Weighted cluster bounds for the Kondo lattice model on the ladder with decorated rungs at n = 5/6

Spin-½ electrons move on an infinite one-dimensional lattice with sites A, B and C in each cell. Each site i also has a localized spin ½, labelled i′. Each cell's bonds, with the far end's cell offset in brackets, are of two types:
  α (legs): A–A(1), C–C(1), with t = 1
  β (rungs): A–B, B–C, with t = 0.5
Coordination numbers are 3 for A and C, and 2 for B.

  H = −Σ_bonds t T_ij + Σ_sites J_K S_i·S_i′,

with T_ij = Σ_σ (c†_iσ c_jσ + h.c.), n_i = n_i↑ + n_i↓ and S_i the spin at i. Here J_K = 2. There are n = 5/6 electrons per site, or 5/2 per cell, and e is the ground-state energy per site. How well do clusters of 2 to 5 sites, and stars, bound e from below?

Bounds are rounded outwards (lower ones down, upper ones up), and levels are rounded down unless marked “about”. Unless stated otherwise, gaps and percentages come from the printed numbers.

Single bonds. Sharing each site's terms equally among its bonds writes H − μ Σ n_i, with μ = −1.2, as a sum of two-site operators h.
  α, 2 per cell (1 = A, 2 = A): h = −T_12 + (2/3)(S_1·S_1′ + S_2·S_2′) + 0.4(n_1 + n_2). With N = 0 to 4 electrons the lowest levels are 0, 7/30 − (1/3)√13 ≥ −0.9686, −1.3182, 31/30 − (1/3)√13 ≥ −0.1686 and 1.6.
  β, 2 per cell (1 = A, 2 = B): h = −0.5 T_12 + (2/3) S_1·S_1′ + S_2·S_2′ + 0.4 n_1 + 0.6 n_2. The levels are 0, −0.5091, −0.4851, 0.4137 and 2.
A cell has ⟨Σ n_i⟩ = 2.5, so e ≥ [2 × (−1.3182) + 2 × (−0.5091) − 1.2 × 2.5]/3 = −2.2182.

Stars. Give each site its own terms, with μ = −0.6, and half of each of its bonds. Its neighbours then enter through a single orbital 2, with hopping ½√(Σt²).
  A and C: Σt² = 2 × 1² + 0.5², so h = −0.75 T_12 + 2 S_1·S_1′ + 0.6 n_1, with lowest levels 0, −0.45 − 0.15√34 ≥ −1.3247, −1.3945, 0.15 − 0.15√74 ≥ −1.1404 and 1.2 for N = 0 to 4.
  B: Σt² = 2 × 0.5², so h = −√0.125 T_12 + 2 S_1·S_1′ + 0.6 n_1, with lowest levels 0, −0.45 − 0.05√131 ≥ −1.0223, −1.0041, 0.15 − 0.05√491 ≥ −0.9580 and 1.2 for N = 0 to 4.
So e ≥ [2 × (−1.3945) − 1.0223 − 0.6 × 2.5]/3 ≥ −1.7705.

Upper bounds come from trial states. Uncorrelated sites, filled at random so as to minimize just the on-site terms, have energy −1.25. A Fermi sea among frozen local spins in a doubled cell (a net spin of 0.08 per site, densities that differ by up to 0.27 on equivalent sites) gives e ≤ −1.1704. Matrix-product states of bond dimension 16, 40 and 100 give e ≤ −1.5443, −1.6111 and −1.6332. A gap is the distance from a lower bound to −1.6332, relative to the energy −1.25 + 1.6332 = 0.3832 gained over the uncorrelated sites.

Anderson's clusters. Averaging a ground state over the lattice's symmetries keeps its energy and gives equivalent terms equal means. The equivalent sites are A ~ C. So if a cluster operator h has the same total coefficient, for each type of term, as one cell of H − μ Σ n_i, then 3e − 2.5μ = ⟨h⟩, which is at least the lowest level λ of h over all sectors of particle number and Sᶻ. Each bound has its own best μ, and a cluster's means refer to a mixture of the lowest states of h with the right density. The table gives the lower bound on e when each total is shared equally, and when the shares are optimized. Sites are named by position, so B1 is site B of cell 1.
row | sites | shape | bonds | largest sector | equal weights | optimized | gap | seconds
(a) | A0 B0 A1 | path | 1α 1β | 56 | −1.9336 | −1.9206 | 75% | <0.1
(b) | A0 A1 B1 A2 | star | 2α 1β | 346 | −1.8412 | −1.7457 | 29% | 0.3
(c) | A0 A1 B1 A2 A3 | tree | 3α 1β | 2252 | −1.8313 | −1.7342 | 26% | 3
(d) | A0 A1 B1 C1 A2 | tree | 2α 2β | 2252 | −1.8736 | −1.7294 | 25% | 2
With equal weights (d) loses to some smaller cluster. Optimized, (b) with 4 sites beats every equal-weight row.

Number the sites as listed, from 1. Row (a) has bonds α 13, β 12. Its optimized weights, at μ = −1.24, round to
  h = −2 T_13 − T_12 + 2.6 S_1·S_1′ + 1.4 S_3·S_3′ + 2 S_2·S_2′ + 1.43 n_1 + 1.05 n_3 + 1.24 n_2.
With 0, 1, 2, … electrons the lowest levels are about 0.00, −2.19, −2.664, −2.660, −0.30, 2.63, 7.44. The proved minimum gives e ≥ [−2.6637 − 1.24 × 2.5]/3 ≥ −1.9213. A separate certificate, not shown, has less rounded coefficients, and its own minimum over all particle numbers gives −1.9206.

Row (b) has bonds α 12 24, β 23. Its optimized weights, at μ = −0.93, round to
  h = −2(T_12 + T_24)/2 − T_23 + 0.77(S_1·S_1′ + S_4·S_4′)/2 + 3.23 S_2·S_2′ + 2 S_3·S_3′ + 0.47(n_1 + n_4)/2 + 1.39 n_2 + 0.93 n_3.
The levels are about 0.00, −2.22, −2.81, −2.912, −2.912, −2.41, −1.45, 1.00, 5.58. The proved minimum gives e ≥ [−2.9123 − 0.93 × 2.5]/3 ≥ −1.7458. A separate certificate with less rounded coefficients gives −1.7457.

Row (d) has bonds α 12 25, β 23 34. In its certificate, at μ = −0.92, h is the sum over rows of the coefficient times the average of the operators.
operators | equal share | mean at equal shares (uncertified) | optimized coefficient, rounded
T_ij on β bonds, total −1:
  T_23 | 1/2 | 0.47 | −0.81
  T_34 | 1/2 | 0.51 | −0.19
S_i·S_i′ on A and C, total 4:
  S_1·S_1′, S_5·S_5′ | 1/2 | −0.37 | 0.9
  S_2·S_2′ | 1/4 | −0.13 | 3.09
  S_4·S_4′ | 1/4 | −0.69 | 0.01
n_i on A and C, total 1.84:
  n_1, n_5 | 1/2 | 0.70 | 0.56
  n_2 | 1/4 | 0.83 | 1.29
  n_4 | 1/4 | 1.00 | −0.01
The terms that leave no choice add −2(T_12 + T_25)/2 + 2 S_3·S_3′ + 0.92 n_3.
The levels are about 0.00, −2.12, −2.76, −2.887, −2.890, −2.887, −2.863, −2.27, −1.24, 1.20, 5.52. The proved minimum gives e ≥ [−2.8897 − 0.92 × 2.5]/3 = −1.7299. A separate certificate with less rounded coefficients gives −1.7294. Equal weights let ⟨S_2·S_2′⟩ exceed ⟨S_4·S_4′⟩ by 0.56, and the optimum brings both to about −0.41.

Reweighting (d) gains 0.1442, or 60% of its gap at equal weights. By the unrounded bounds of separate runs, reweighting only S_i·S_i′ gives 51% of that gain, only n_i gives 5% and only T_ij gives under 1%. Reweighting all but S_i·S_i′ gives 6%, all but n_i gives 59% and all but T_ij gives 76%.

The gap 0.0962 of (d) splits among the terms of H by the difference of their uncertified means:
term | coefficient per site | mean in the bound | in the best trial state | part of the gap
T_ij on α bonds | −2/3 | 0.8889 | 0.6949 | 0.1293
T_ij on β bonds | −1/3 | 0.4550 | 0.3643 | 0.0302
S_i·S_i′ on A and C | 4/3 | −0.4115 | −0.4449 | −0.0445
S_i·S_i′ on B | 2/3 | −0.6547 | −0.6831 | −0.0189
These approximate parts add up to 0.0961.

Result: −1.7294 ≤ e ≤ −1.6332, a gap of 25%. The lower bound comes from the separate certificate for row (d).